Error bounds on the dipole moment μ_y of 2-azetidinone

2-Azetidinone, C₃H₅NO, has the SMILES O=C1CCN1, whose order numbers its heavy atoms. The conformer taken has these (x, y, z) in Å and their images under x → −x: O1 (0, 0.09, −2.36), C2 (0, 0, −1.16), C3 (0, 0.98, 0.04), C4 (0, −0.29, 0.94), N5 (0, −1.08, −0.30), H on C3 (0.89, 1.61, 0.10), H on C4 (−0.90, −0.42, 1.56), H on N5 (0, −2.07, −0.47). Ĥ is the Coulomb Hamiltonian of 8 electrons (30 more are frozen) in 8 orbitals: 3a″² 14a′² 15a′² 4a″² of Hartree–Fock (RHF) in cc-pVDZ, and the span of their 4 most occupied MP2 natural virtuals. Its rounded integrals define a finite-basis problem, not the continuum one. Energies are in mEh, with totals counted from E(RHF) = −245.830 Eh. The Fock levels are 3a″ −527 (30% on O1), 14a′ −519, 15a′ −412 (64% on O1), 4a″ −393 (58% on N5), 5a″ 388 (58% on C2), 16a′ 574 (49% on C3), 17a′ 789 and 6a″ 947. Percentages are uncertified weights of orbitals on atoms and, below, of vectors in excitations i → a of the RHF determinant (only the largest are listed).

ψ is the lowest of 900 ¹A′ states (in Cs), and A is the dipole moment μ_y, Σqy over all charges q, about the centre of nuclear charge (in D). Operators are projected on these states. Enclose ⟨A⟩ in ψ from the means E, a and standard deviations σ, Δ of Ĥ, A in trial states φ: the normalized Møller–Plesset wavefunctions through a given order. A sharp floor under the second level may be used. Bounds are rounded outwards. Widths are taken from the printed bounds; other table entries, intermediate steps and diagnostics use unrounded values.

As an exception, ratios quoted in the text come from the printed numbers. Bounds on sin θ and the margin after ± are rounded up, and the worst-case cos θ down.

The one-electron matrix of A has the rounded eigenvalues −4.17, −2.53, −0.94, −0.69, −0.55, 0.35, 2.58, 4.19, and the frozen electrons add 2.00. Filling the unrounded ones from either end with 4 pairs gives A₋ = −14.7 ≤ A ≤ A₊ = 15.2. Shell by shell, RHF gives 2.004 (frozen electrons) − 2×1.752 (3a″) − 2×1.391 (14a′) − 2×0.920 (15a′) + 2×2.718 (4a″) ≈ −0.7. The determinant's Δ² = 2×1.94² (14a′ → 16a′) + 2×1.23² (4a″ → 5a″) + 2×0.947² (3a″ → 5a″) + 2×0.697² (15a′ → 16a′) + 2×0.650² (14a′ → 17a′) + 2×0.347² (3a″ → 6a″) + … ≈ 3.80², and its σ² = 299² is 18% 15a′ 4a″ → 5a″ 17a′, 12% 14a′² → 16a′² and 12% 15a′² → 17a′². The second ¹A′ level (85% 4a″ → 5a″), rounded down, is β = 466. A verified Cholesky factorization of Ĥ − β plus a rank-one term proves that only ψ lies below it (this step needs the whole matrix, and is not timed below).

Write ψ = φ cos θ + χ sin θ, with χ ⊥ φ. Any admixture of levels above β adds to the spread of φ's energy, so (Temple, Eckart) tan θ ≤ σ/(β − E), which for order 1 is 78.58/(466 + 49.6): at worst, sin θ = 0.1507 and cos θ = 0.9885. If B ⪰ 0 has mean b in φ, Cauchy–Schwarz gives ⟨B⟩ ≥ ⟨ψ|B|φ⟩²/b ≥ (b cos θ − Δ sin θ)²/b for a positive bracket (Weinhold). Here a = −0.68 and Δ = 3.581. For B = A + 14.7 the bracket is 14.02×0.9885 − 3.581×0.1507 = 13.32, so ⟨A⟩ ≥ −14.7 + 13.32²/14.02 ≈ −2.1. For B = 15.2 − A the bracket is 15.88×0.9885 − 3.581×0.1507 = 15.16, so ⟨A⟩ ≤ 15.2 − 15.16²/15.88 ≈ 0.8. Without Δ, the bound a ± (A₊ − A₋) sin θ = −0.68 ± 4.51 is 3.1 times as wide.

The same steps for each trial state, with the milliseconds taken to find it, give:
φ | dimension | ms | E | σ | a | Δ | sin θ ≤ | lower | upper
RHF | 1 | <0.1 | 0.0 | 299 | −0.68 | 3.80 | 0.540 | −8.0 | 7.2
order 1 | 81 | 0.5 | −49.6 | 78.6 | −0.68 | 3.58 | 0.151 | −2.1 | 0.8
order 2 | 611 | 0.7 | −52.9 | 27.9 | −0.72 | 3.53 | 0.0537 | −1.15 | −0.30
order 3 | 891 | 1 | −53.2 | 10.1 | −0.74 | 3.52 | 0.0195 | −0.89 | −0.60
order 4 | 900 | 1 | −53.3 | 3.78 | −0.75 | 3.51 | 0.00728 | −0.81 | −0.69
order 6 | 900 | 2 | −53.3 | 0.566 | −0.756 | 3.51 | 0.00110 | −0.764 | −0.748
order 8 | 900 | 2 | −53.3 | 0.0890 | −0.7566 | 3.51 | 0.000172 | −0.7579 | −0.7553

The RHF value, −0.684796, is first excluded by order 4, and order 8 proves that correlation in this space lowers ⟨A⟩ by 0.0705 to 0.0732 D. ⟨A⟩ is negative, as order 2 is the first to prove. The width at order 8 is 3.6% of 0.0719, the distance from RHF's −0.6848 to the uncertified true −0.7567.

Diagonalization (uncertified) gives E₀ = −53.30 and ⟨A⟩ = −0.75671, and locates the slack. For some of the trial states, the table compares the bound on sin θ that an exact E₀ would allow with the true value, and then shows what the error χ is made of and how much it changes ⟨A⟩:
φ | E − E₀ | Eckart's √((E − E₀)/(β − E₀)) | true sin θ | χ | unsigned cosine of χ and (A − a)φ | linear term, sin 2θ ⟨χ, Aφ⟩ | ⟨A⟩ − a
order 1 | 3.7 | 0.084 | 0.051 | 69% doubles | 0.20 | −0.074 | −0.074
order 2 | 0.44 | 0.030 | 0.018 | 61% doubles | 0.25 | −0.032 | −0.032
order 3 | 0.059 | 0.011 | 0.0069 | 56% doubles | 0.28 | −0.014 | −0.014
order 4 | 0.0085 | 0.0041 | 0.0027 | 55% doubles | 0.28 | −0.0053 | −0.0053
order 6 | 0.00020 | 0.00062 | 0.00042 | 54% doubles | 0.26 | −0.00077 | −0.00077

At order 2, the bound on sin θ is 3.0 times the truth: it allows for an error only 519 above E₀, while the root-mean-square excitation is 1530. For order 2, (A − a)φ is 96% singles and χ mainly doubles, and taking the two as parallel overstates the linear term 4.0-fold.

With order 8's sin θ ≤ 0.000172, other observables are bounded too:
observable | range | RHF | a | Δ | lower | upper
occupation of 5a″, the number of electrons in that orbital | [0, 2] | 0 | 0.03289 | 0.230 | 0.03281 | 0.03297
spatial extent, Σr² over the 8 active electrons, about the centre of nuclear charge (in a₀²) | [61.2, 101] | 86.6817 | 86.4685 | 6.03 | 86.4664 | 86.4706

Varying O1–C2 (moving its two sides rigidly), with new orbitals, order 8 gives:
O1–C2 | β − E | σ | sin θ ≤ | range | a | Δ | lower | upper
1.20 Å | 519 | 0.0890 | 0.000172 | [−14.7, 15.2] | −0.7566 | 3.51 | −0.7579 | −0.7553
1.40 Å | 401 | 0.257 | 0.000642 | [−10.6, 8.7] | −0.8682 | 2.21 | −0.8711 | −0.8653
1.60 Å | 288 | 3.78 | 0.0132 | [−11.1, 6.5] | −1.03 | 2.51 | −1.10 | −0.95
1.90 Å | 183 | 6.36 | 0.0347 | [−11.9, 5.9] | −1.28 | 2.71 | −1.49 | −1.08

So ⟨A⟩ falls at each step up to 1.60 Å.